19 strictly correlated electrons in a power-law dot

In the continuous plane, 19 electrons have a density ρ ∝ (1 + r²/4)⁻⁴. Pairs at distance d repel with w = 1/√(d² + 0.25). V is the least mean repulsion of any plan, a joint distribution of the 19 positions with density ρ.

Bounds on V are rounded outwards (lower ones down, upper ones up), and percentages come from the printed numbers.

A first bound uses only ∫r²ρ = 19·2 = 38. As Σ_{i<j} d² = 19Σ|r_i|² − |Σr_i|², the mean d² of the 171 pairs is at most (1/9)·38 ≈ 4.22, and since w is falling and convex in d², V is at least 171 times w at that d²: V ≥ 80.

Upper bounds. The mean number N(r) within r is 1, 2, … at r = 0.270, 0.389, 0.486, 0.573, 0.655, 0.734, 0.814, 0.894, 0.977, 1.06, 1.16, 1.26, 1.37, 1.50, 1.65, 1.84, 2.11, 2.58. Cut ρ into 1900 thin annuli of equal weight, deal them into 100 equally likely configurations, optimize each one's angles and rotate it at random. Placing electrons at N(r) = t, 1 + t, 2 + t, … for 0 < t < 1 gives V ≤ 114.738, the zigzag t, 2 − t, 2 + t, 4 − t, 4 + t, … gives 114.683, and annealing the deal gives 114.649 (12 s).

Lower bounds. Suppose w ≥ g = u(r) + u(r′) + Σ_{l≤L} K_l(r, r′) cos lθ at all radii and mutual angles θ, where each kernel K_l is positive semidefinite. Summed over all pairs and self-pairs, its term is a sum of squared multipole moments, which average at least those of ρ (zero for l > 0). So V ≥ 18∫ρu + ½∬ρρK₀ − ½Σ∫ρK_l(r, r). A semidefinite program finds g in 20 radial splines, and interval arithmetic checks it everywhere, lowering it slightly where needed. Gaps to the best plan are relative to its repulsion:
L | unknowns | V ≥ | gap | time | g at r = r′ = 1
0 | 210 | 84.384 | 26% | 6 s | 0.485
1 | 420 | 104.771 | 8.6% | 11 s | 0.665 + 0.262 cos θ
2 | 630 | 111.153 | 3.0% | 12 s | 0.754 + 0.379 cos θ + 0.110 cos 2θ
3 | 840 | 113.411 | 1.1% | 17 s | 0.801 + 0.443 cos θ + 0.161 cos 2θ + 0.049 cos 3θ
4 | 1050 | 114.235 | 0.36% | 17 s | 0.826 + 0.479 cos θ + 0.189 cos 2θ + 0.072 cos 3θ + 0.022 cos 4θ
6 | 1470 | 114.597 | 0.045% | 32 s | 0.848 + 0.514 cos θ + 0.217 cos 2θ + 0.096 cos 3θ + 0.040 cos 4θ + 0.014 cos 5θ + 0.004 cos 6θ
8 | 1890 | 114.610 | 0.034% | 51 s | 0.851 + 0.520 cos θ + 0.223 cos 2θ + 0.100 cos 3θ + 0.044 cos 4θ + 0.017 cos 5θ + 0.006 cos 6θ + 0.001 cos 7θ
Terms of g under 0.0005 in size are left out.

So 114.610 ≤ V ≤ 114.649. What follows is uncertified.

The bound's derivative approximates the Kantorovich potential v = δV/δρ; a trap −v would balance the repulsion. The last three columns are averages over the best plan, for an electron at r and for the count within r:
r | N(r) | ρ | v − v(3.8) | outward force | distance to nearest neighbour | count's variance
0.12 | 0.20 | 4.5 | 12.2 | 1.0 | 0.47 | 0.2
0.21 | 0.61 | 4.3 | 12.1 | 1.7 | 0.47 | 0.2
0.45 | 2.62 | 3.7 | 11.4 | 3.6 | 0.50 | 0.5
0.62 | 4.57 | 3.1 | 10.7 | 4.6 | 0.54 | 0.5
0.78 | 6.58 | 2.6 | 9.95 | 5.2 | 0.58 | 0.3
0.94 | 8.56 | 2.0 | 9.09 | 5.5 | 0.61 | 0.8
1.1 | 10.40 | 1.6 | 8.20 | 5.6 | 0.67 | 0.3
1.3 | 12.40 | 1.1 | 7.10 | 5.4 | 0.74 | 0.8
1.6 | 14.69 | 0.63 | 5.57 | 4.7 | 0.93 | 0.2
1.9 | 16.24 | 0.35 | 4.27 | 3.9 | 1.1 | 0.2
2.9 | 18.36 | 0.049 | 1.42 | 2.0 | 1.8 | 0.2
3.8 | 18.81 | 0.010 | 0 | 1.2 | 2.6 | 0.2

How closely the rounded series for g follow w at r = r′ = 1 (rounded and not yet lowered, they can slightly exceed it):
θ | w | L = 1 | L = 2 | L = 4 | L = 8
15° | 1.773 | 0.918 | 1.215 | 1.514 | 1.643
30° | 1.389 | 0.892 | 1.137 | 1.324 | 1.369
45° | 1.094 | 0.850 | 1.022 | 1.092 | 1.093
60° | 0.894 | 0.796 | 0.889 | 0.888 | 0.893
75° | 0.760 | 0.733 | 0.757 | 0.746 | 0.759
90° | 0.667 | 0.665 | 0.644 | 0.659 | 0.666
105° | 0.601 | 0.597 | 0.561 | 0.600 | 0.601
120° | 0.555 | 0.534 | 0.510 | 0.553 | 0.555
150° | 0.501 | 0.438 | 0.481 | 0.495 | 0.500
180° | 0.485 | 0.403 | 0.485 | 0.486 | 0.486

Each program's dual is a relaxed pair distribution. In any plan 19 + 2⟨Σ_{i<j} cos lθ⟩ is a mean square, but these distributions need to keep it nonnegative only for l ≤ L:
l | L = 1 | L = 2 | L = 4 | L = 8 | plan
1 | 0.1 | 0.2 | 0.3 | 0.4 | 0.5
2 | −314 | 0.6 | 0.5 | 0.5 | 0.6
3 | 73 | −301 | 4 | 3 | 4
4 | 333 | 87 | 1.0 | 5 | 3
5 | −65 | 47 | −220 | 1.4 | 1.5
6 | −265 | 292 | 116 | 20 | 24